Three particles on a line with contact forces, of masses 1, 1 and ∞

In the 1D continuum (ħ = 1), three particles with masses 1, 1 and ∞ have
H = p₁²/2 + p₂²/2 − δ(x₁₂) − 4δ(x₁₃) − 6δ(x₂₃).
E is the bottom of the spectrum, with particle 3 fixed, with no exchange symmetry imposed. Here xᵢⱼ = xᵢ − xⱼ.

Final and intermediate bounds are rounded outwards (lower ones down, upper ones up). Percentage gaps come from the printed bounds.

1. Pairs. If the momentum k is conjugate to a separation x, the lowest level of ak² − gδ(x) is −g²/(4a). A sum of such terms is at least the sum of their minima, and repulsions can be dropped. If each particle splits its kinetic energy equally among its pairs, they get a = 1/2, 1/4, 1/4, and E ≥ −(1/(1/2) + 16/(1/4) + 36/(1/4))/4 = −52.5.

2. Better shares. Each of these momenta is conjugate to its pair's separation, and is squared using p₃ as a name for −p₁ − p₂:
k₁₂ = 2p₁/3 − p₂/3, k₁₂² = 2p₁²/3 + p₂²/3 − 2p₃²/9
k₁₃ = p₁, k₁₃² = p₁²
k₂₃ = 0.94p₂ − 0.06p₃, k₂₃² = −0.0564p₁² + 0.94p₂² + 0.06p₃²
The kinetic energy is at least 27k₁₂²/206 + 0.44k₁₃² + 50k₂₃²/103, term by term:
p₁²: (2/3)(27/206) + 0.44 − 0.0564·(50/103) = 1/2
p₂²: (1/3)(27/206) + 0.94·(50/103) = 1/2
p₃²: −(2/9)(27/206) + 0.06·(50/103) = 0
So E ≥ −(1/(27/206) + 16/0.44 + 36/(50/103))/4 ≥ −29.54.

3. Local energy. The kinks of ψ = exp(−(1/2)(|x₁₂| + 8|x₁₃| + 12|x₂₃|)) cancel every δ. With the particles in a given order, ψ decays along each gap at a rate that sums the coefficients across it. Let Q = Σ (change of rate at a particle)²/(its mass). With rates in units of 1/2, Hψ/ψ = −(1/8)Q. Up to symmetry the orders are
123: rates 9, 20; Q = 9² + 11² = 202
132: rates 9, 13; Q = 9² + 13² = 250
213: rates 13, 20; Q = 13² + 7² = 218
By Barta's inequality the worst order, 132, gives E ≥ −(1/8)·250 = −31.25.

4. The same ψ as a trial state. An order's weight is its relative multiplicity (1 unless marked) over the product of its rates:
Σ weights = 1/180 + 1/117 + 1/260 = 7/390 ≤ 0.017949,
Σ weights·Q = 202/180 + 250/117 + 218/260 = 799/195 ≥ 4.0974,
so E ≤ −(1/8)·4.0974/0.017949 ≤ −28.53.

Result: −29.54 ≤ E ≤ −28.53. Relative to the trial state's total binding, 28.53, the gaps are 84.0% (equal shares), 3.5% (tuned shares) and 9.5% (local energy). Orders equivalent to 132 hold 47.6% of ψ².

The same argument bounds each pair of fragments. Their largest Q add up to one of these values, each shown for one split:
23 and 1: 12² = 144
13 and 2: 8² = 64
12 and 3: 1² + 1² = 2
So the break-up threshold is at least −(1/8)·144 = −18, and the cluster is bound by at least 10.53.

Second case. Three particles with masses 1, 1 and ∞ have
H = p₁²/2 + p₂²/2 − 2δ(x₁₂) − 4δ(x₁₃) − δ(x₂₃).

1. Pairs. If each particle splits its kinetic energy equally among its pairs, they get a = 1/2, 1/4, 1/4, and E ≥ −(4/(1/2) + 16/(1/4) + 1/(1/4))/4 = −19.

2. Better shares. Each of these momenta is conjugate to its pair's separation, and is squared using p₃ as a name for −p₁ − p₂:
k₁₂ = 0.22p₁ − 0.78p₂, k₁₂² = 0.22p₁² + 0.78p₂² − 0.1716p₃²
k₁₃ = 5p₁/6 − p₃/6, k₁₃² = 5p₁²/6 − 5p₂²/36 + p₃²/6
k₂₃ = p₂, k₂₃² = p₂²
The kinetic energy is at least 0.464k₁₂² + 0.477k₁₃² + 0.204k₂₃², term by term:
p₁²: 0.22·0.464 + (5/6)·0.477 ≤ 1/2
p₂²: 0.78·0.464 − (5/36)·0.477 + 0.204 ≤ 1/2
p₃²: −0.1716·0.464 + (1/6)·0.477 ≤ 0
So E ≥ −(4/0.464 + 16/0.477 + 1/0.204)/4 ≥ −11.77.

3. Local energy. The kinks of ψ = exp(−(|x₁₂| + 4|x₁₃| + |x₂₃|)) cancel every δ. With rates in units of 1, Hψ/ψ = −(1/2)Q. Up to symmetry the orders are
123: rates 5, 5; Q = 5² = 25
132: rates 5, 2; Q = 5² + 2² = 29
213: rates 2, 5; Q = 2² + 3² = 13
By Barta's inequality the worst order, 132, gives E ≥ −(1/2)·29 = −14.5.

4. The same ψ as a trial state.
Σ weights = 1/25 + 1/10 + 1/10 = 0.24,
Σ weights·Q = 25/25 + 29/10 + 13/10 = 5.2,
so E ≤ −(1/2)·5.2/0.24 = −65/6 ≤ −10.83.

Result: −11.77 ≤ E ≤ −10.83. Relative to the trial state's total binding, 10.83, the gaps are 75.4% (equal shares), 8.7% (tuned shares) and 33.9% (local energy). Orders equivalent to 132 hold 41.7% of ψ².

The same argument bounds each pair of fragments. Their largest Q add up to one of these values, each shown for one split:
23 and 1: 1² = 1
13 and 2: 4² = 16
12 and 3: 1² + 1² = 2
So the break-up threshold is at least −(1/2)·16 = −8, and the cluster is bound by at least 2.83.